Certified correlations of the spin-1 Heisenberg two-leg ladder

Each cell n ∈ ℤ has spins aₙ and bₙ of length 1 (ħ = 1), and

H = Σₙ [aₙ·aₙ₊₁ + bₙ·bₙ₊₁ + 0.5 aₙ·bₙ].

Bound the mean of O = aₙ·aₙ₊₁, averaged over n, in every ground state, and then other correlations.

Bounds are rounded outwards (lower ones down, upper ones up), sometimes with a tiny safety margin. Widths come from the printed bounds.

The spectrum of O runs from −2 to 1. A matrix-product state of bond dimension χ = 48 has energy at most U = −3.1602 per cell. A ground state of H is a trial state for H + tΣₙO, so if that operator's energy is at least L(t), then t⟨O⟩ ≥ L(t) − U.

For t = 2, that operator is the sum of the translates of

K = 1.5 a₂·a₃ + 1.5 a₃·a₄ + 0.45 b₁·b₂ + 0.55 b₂·b₃ + 0.1 a₂·b₂ + 0.4 a₃·b₃.

The lowest sectors of K begin at −5.729 for total spin 0, −6.004 for 1 and −6.2901 for 2. So ⟨O⟩ ≥ (−6.291 + 3.1602)/2 ≥ −1.566.

For t = −1, take

K = 0.5 b₁·b₂ + 0.5 b₂·b₃ + 0.5 a₂·b₂.

The cluster also holds a₃ and a₄, which this operator leaves free but the sectors count. The lowest sectors of K begin at −2.000 for total spin 0, −2.000 for 1, −2.000 for 2, −2 for 3 and −2 for 4. So ⟨O⟩ ≤ (−2.001 + 3.1602)/(−1) ≤ −1.159.

Averaged over translations, any state's density matrix on the consecutive sites a₁, b₁, a₂, b₂, a₃, b₃, a₄ (written a₁…a₄) has equal marginals on its first and last five spins. Minimizing the energy over all such matrices, at round values of t picked with hindsight from the optimization below, gives:

t | L(t) | ⟨O⟩
−2 | −2.554 | ≤ −0.303
−1 | −1.953 | ≤ −1.207
−0.5 | −2.616 | ≤ −1.088
2 | −6.183 | ≥ −1.512
5 | −10.610 | ≥ −1.490
10 | −18.065 | ≥ −1.491

With t optimized for each side, and shown rounded, the interval closes as follows. Each row rests on separate certificates, which are not printed. At infinite t, H drops out, which leaves a bound on O alone, such as an end of its spectrum. Widths are fractions of the operator's spectral range.

best cluster tried of each length, by L(0) | L(0) | best t (lower, upper) | ⟨O⟩ | width | time
a₁…b₂ | −4.175 | ∞, −1.07 | −2 to −0.896 | 37% | 0.07 s
a₁…a₃ | −3.695 | ∞, −1.067 | −1.501 to −0.931 | 19% | 0.1 s
b₁…a₄ | −3.320 | 7.3, −1.093 | −1.491 to −1.209 | 9.4% | 0.3 s
a₁…a₄ | −3.308 | 6.3, −1.08 | −1.490 to −1.210 | 9.3% | 1 s

Without any U, a₁…a₄ allows −1.501 to 1; with U = −2.49999 (χ = 1), −1.501 to −0.611; with U = −2.805 (χ = 2), −1.501 to −0.886; with U = −3.098 (χ = 4), −1.497 to −1.153; with U = −3.129 (χ = 8), −1.494 to −1.181.

The same method bounds other means. The last two columns, from the density matrix that gives L(0) and from the trial state, are uncertified.

operator | spectral range | proved on a₁…a₄ | width | at L(0) | trial state
aₙ·aₙ₊₁ | 3 | −1.490 to −1.210 | 9.3% | −1.401 | −1.318
aₙ·bₙ | 3 | −1.424 to −0.363 | 35% | −1.010 | −1.048
(aₙ·bₙ)² | 3 | 1.457 to 2.595 | 38% | 2.009 | 2.049
bₙ·aₙ₊₁ | 3 | 0.317 to 0.999 | 23% | 0.837 | 0.844
(bₙ·aₙ₊₁)² | 3 | 1 to 1.260 | 8.7% | 1.015 | 1.011
bₙ·aₙ₊₂ | 3 | −1.246 to −0.190 | 35% | −0.848 | −0.753
aₙ·aₙ₊₂ | 3 | 0.515 to 1 | 16% | 0.986 | 0.806
aₙ·bₙ₊₂ | 3 | −1.459 to −0.185 | 42% | −0.848 | −0.753
bₙ·aₙ₊₃ | 3 | −0.098 to 1 | 37% | 0.837 | 0.638

These averages over n have consequences. The spins aₙ and aₙ₊₁ are entangled for at least some n, as −1.21 < −1, the limit for separable states. The sign of ⟨bₙ·aₙ₊₃⟩ stays open.